Temple's bound with a proved gap for a 16-site piece of the square lattice in the Hubbard model

The sites, with one orbital each, lie on a square grid:

         1
 2   3   4   5   6   7
 8   9  10  11  12  13
        14  15  16

The 22 nearest-neighbour bonds are 2–3–4–5–6–7, 8–9–10–11–12–13, 14–15–16, 1–4, 2–8, 3–9, 4–10, 5–11, 6–12, 7–13, 10–14, 11–15 and 12–16. The Hamiltonian is H = −t Σ hᵢⱼ + U Σ nᵢ↑nᵢ↓, where hᵢⱼ = Σσ (c†ᵢσ cⱼσ + h.c.) hops along a bond. Here t = 1 and U = 6, so energies are in units of t.

With four electrons and total spin 0, this finite lattice model has 5,440 multiplets, with energies E₀ ≤ E₁ ≤ …. We bound E₀ from both sides, using only products of the Hamiltonian with vectors.

Bounds are rounded outwards: lower ones (including Temple's ρ) down, and upper ones (the mean energies) up. Differences and percentages come from the printed numbers.

Temple's inequality says that a state with mean energy m and variance σ² gives E₀ ≥ m − σ²/(ρ − m), provided that m < ρ ≤ E₁. It follows from ⟨(H − E₀)(H − ρ)⟩ ≥ 0. A Ritz value for E₁ is an upper bound, so it can't serve as ρ. But the repulsion is positive, so no level Eⱼ falls as U grows, and at U = 0 all are known. The one-electron levels are ±3.0964, ±2.3831, ±1.7759, ±1.5062, ±0.8364, ±0.6863, ±0.3745 and 0 (twice). Listing their occupations from the lowest up, the free singlets begin:

level | occupations | energy
E₀ | 22 | −10.9590
E₁ | 211 | −10.3518
E₂ | 2101 | −10.0821
E₃ | 202 | −9.7446
E₄ | 121 | −9.6385
E₅ | 2011 | −9.4749

The free E₁ gives ρ = −10.352, but at U = 6 the best trial state has m = −10.042589, which is above it. So start from E₃ ≥ −9.745 and raise U in steps, with the start and the steps planned from the numerical low spectrum up to the final U. Eⱼ ≥ x means that at most j levels lie below x, so finding i of them in a window under x leaves at most j − i below the window, there and at all larger U. Residuals verify each value to 10⁻⁴ (0.06 s in all, without the planning).

U | known | eigenvalues found below that | conclusion
1.15 | E₃ ≥ −9.745 | −9.7583 | E₂ ≥ −9.759
2.9 | E₂ ≥ −9.759 | −9.7634 | E₁ ≥ −9.764

So ρ = −9.764 is valid at U = 6, whereas such a chain from E₂ is estimated to end near −10.10. The trial states are Lanczos vectors grown from the free ground singlet, which has Σ⟨nᵢ↑nᵢ↓⟩ = 0.00061 + 0.00745 + 0.03759 + 0.03391 + 0.01129 + 0.01933 + 0.00430 + 0.00707 + 0.03464 + 0.03706 + 0.03758 + 0.06014 + 0.00709 + 0.00192 + 0.00771 + 0.00680 = 0.31449, and so m ≈ −10.9590 + 6×0.31449. The tridiagonal matrix begins with −9.07, 1.35, 5.22, 4.92, 2.19 on its diagonal and 3.04, 4.02, 8.70, 5.30 beside it. Lehmann's bound is Temple's for the vector of the same Krylov space that makes it highest. Widths are shares of the 0.971 that m gains in all.

Lanczos steps | m ≥ E₀ | σ² | ρ − m | Temple | width | Lehmann | width
0 | −9.072 | 9.22 | −0.692 | no bound | – | no bound | –
1 | −9.892 | 1.10 | 0.128 | −18.5 | 887% | −18.0 | 835%
2 | −9.971 | 0.424 | 0.207 | −12.02 | 211% | −11.46 | 153%
3 | −10.015 | 0.128 | 0.251 | −10.53 | 53% | −10.38 | 38%
4 | −10.029 | 0.0667 | 0.265 | −10.29 | 27% | −10.18 | 16%
6 | −10.0398 | 0.0114 | 0.2758 | −10.082 | 4.3% | −10.063 | 2.4%
8 | −10.0419 | 0.00306 | 0.2779 | −10.053 | 1.1% | −10.0472 | 0.55%
10 | −10.0424 | 0.000739 | 0.2784 | −10.0451 | 0.28% | −10.0438 | 0.14%
12 | −10.04256 | 0.000145 | 0.27856 | −10.04309 | 0.055% | −10.04284 | 0.029%
15 | −10.042589 | 0.000016 | 0.278589 | −10.042647 | 0.0060% | −10.042618 | 0.0030%

Taking E₀ ≈ −10.042589, after four steps the upper bound is off by 0.014 and Temple's by 0.25. The inequality allows the admixed states to sit at ρ, 0.279 above E₀, while their typical excitation energy σ²/(m − E₀) is 0.0667/0.014 ≈ 4.8. The numerical E₁ ≈ −9.495 in place of ρ would narrow Temple's last bracket by a factor of 1.97. Temple's last bound is −10.042647, and Lehmann's best gives −10.042618 ≤ E₀ ≤ −10.042589. This singlet is nondegenerate, with the next at least 0.278589 higher.